Two electrons in a box with a barrier, in one dimension

Two electrons (ħ = m = 1) move in the continuum between hard walls at x = ±2, in the potential v(x) = 4χ[−0.5, 0.5], where χ is 1 on its interval and 0 elsewhere. They have the softened Coulomb repulsion w(r) = 1/√(r² + 1). E is the lowest singlet, and E′ the lowest triplet.

Bounds, including those on w, one-electron levels and Onsager's cost, are rounded outwards (lower ones down, upper ones up). Tabulated gaps and the percentage recovered come from the printed numbers.

The lowest one-electron levels are:
orbital | free wavenumber | energy to first order in v | certified at least
1 | (1/4)π | 0.308 + 1.900 | 1.317
2 | (1/2)π | 1.234 + 0.363 | 1.485
3 | (3/4)π | 2.776 + 1.300 | 4.537
Dropping w gives E ≥ 2 × 1.317 = 2.634, and w ≥ w(4) ≥ 0.242 raises that to 2.876.

Onsager: w is positive definite, so the two electrons with countercharges 1 and 1 at −1 and 1 have energy ≥ 0, self-terms included. In place of their repulsion, v gains w(|x + 1|) + w(|x − 1|), at a cost of ½(2 + 1² + 1²)w(0) + w(2) ≤ 2.448. The new levels give E ≥ 2 × 2.714 − 2.448 = 2.980, recovering 61% of w's effect (about 0.567).

A preliminary trial state gives E ≤ 3.21. Bazley's inequality w ≥ P[P(w + c)⁻¹P]⁻¹P − c holds for any projection P and shift c > 0. If P keeps the orbital products with energy under the cutoff 3.21 + c, all others stay at or above 3.21, and a finite matrix gives the bound. For the orbitals (1,1) alone, ⟨w⟩ ≈ 0.684 would become 1/0.37557 − 2 ≈ 0.663 at c = 2. The cutoff 5.21 keeps (1,1), (1,2) and (2,2), where 1/(w + 2) ≈ [[0.376, 0, −0.032], [0, 0.345, 0], [−0.032, 0, 0.377]]. From unrounded entries and orbital energies, H becomes [[3.316, 0, 0.227], [0, 3.705, 0], [0.227, 0, 3.641]], which gives 3.199. The final trial state's main configurations in the first eight orbitals have these uncertified weights.
orbitals | energy | in that matrix's lowest state | in the final trial state
(1,1) | 2 × 1.317 = 2.634 | 0.7908 | 0.7902
(2,2) | 2 × 1.485 = 2.970 | 0.2092 | 0.2091
(1,3) | 1.317 + 4.537 = 5.854 | left out | 0.0006
all others | – | under 0.0005 | 0.0001

Rayleigh–Ritz gives upper bounds, and gaps are relative to w's effect, 0.567.
c | cutoff | states | lower | upper | gap | time
2 | 5.21 | 3 | 3.1995 | 3.2031 | 0.63% | 20 ms
10 | 13.21 | 12 | 3.20046 | 3.20067 | 0.037% | 20 ms
30 | 33.21 | 38 | 3.20046 | 3.20066 | 0.035% | 20 ms
So 3.20046 ≤ E ≤ 3.20066. Even without w, the enclosures of the orbital energies would leave a gap of 0.00021. The trial state has ⟨w⟩ ≈ 0.493 and largest natural occupations 1.582, 0.418, under 0.001, under 0.001.

The same method encloses the other state.
state | bound without w | main orbitals and weight | lower | upper | minus E
lowest triplet | 2.802 | (1,2), over 99% | 3.25190 | 3.25208 | [0.05124, 0.05162]

Other repulsions give:
w | E | E′ − E
0.1/√(r² + 1) | [2.70130, 2.70152] | [0.14658, 0.14699]
0.25/√(r² + 1) | [2.79605, 2.79627] | [0.11944, 0.11985]
0.5/√(r² + 1) | [2.94111, 2.94132] | [0.08680, 0.08720]
1.5/√(r² + 1) | [3.44008, 3.44027] | [0.03408, 0.03445]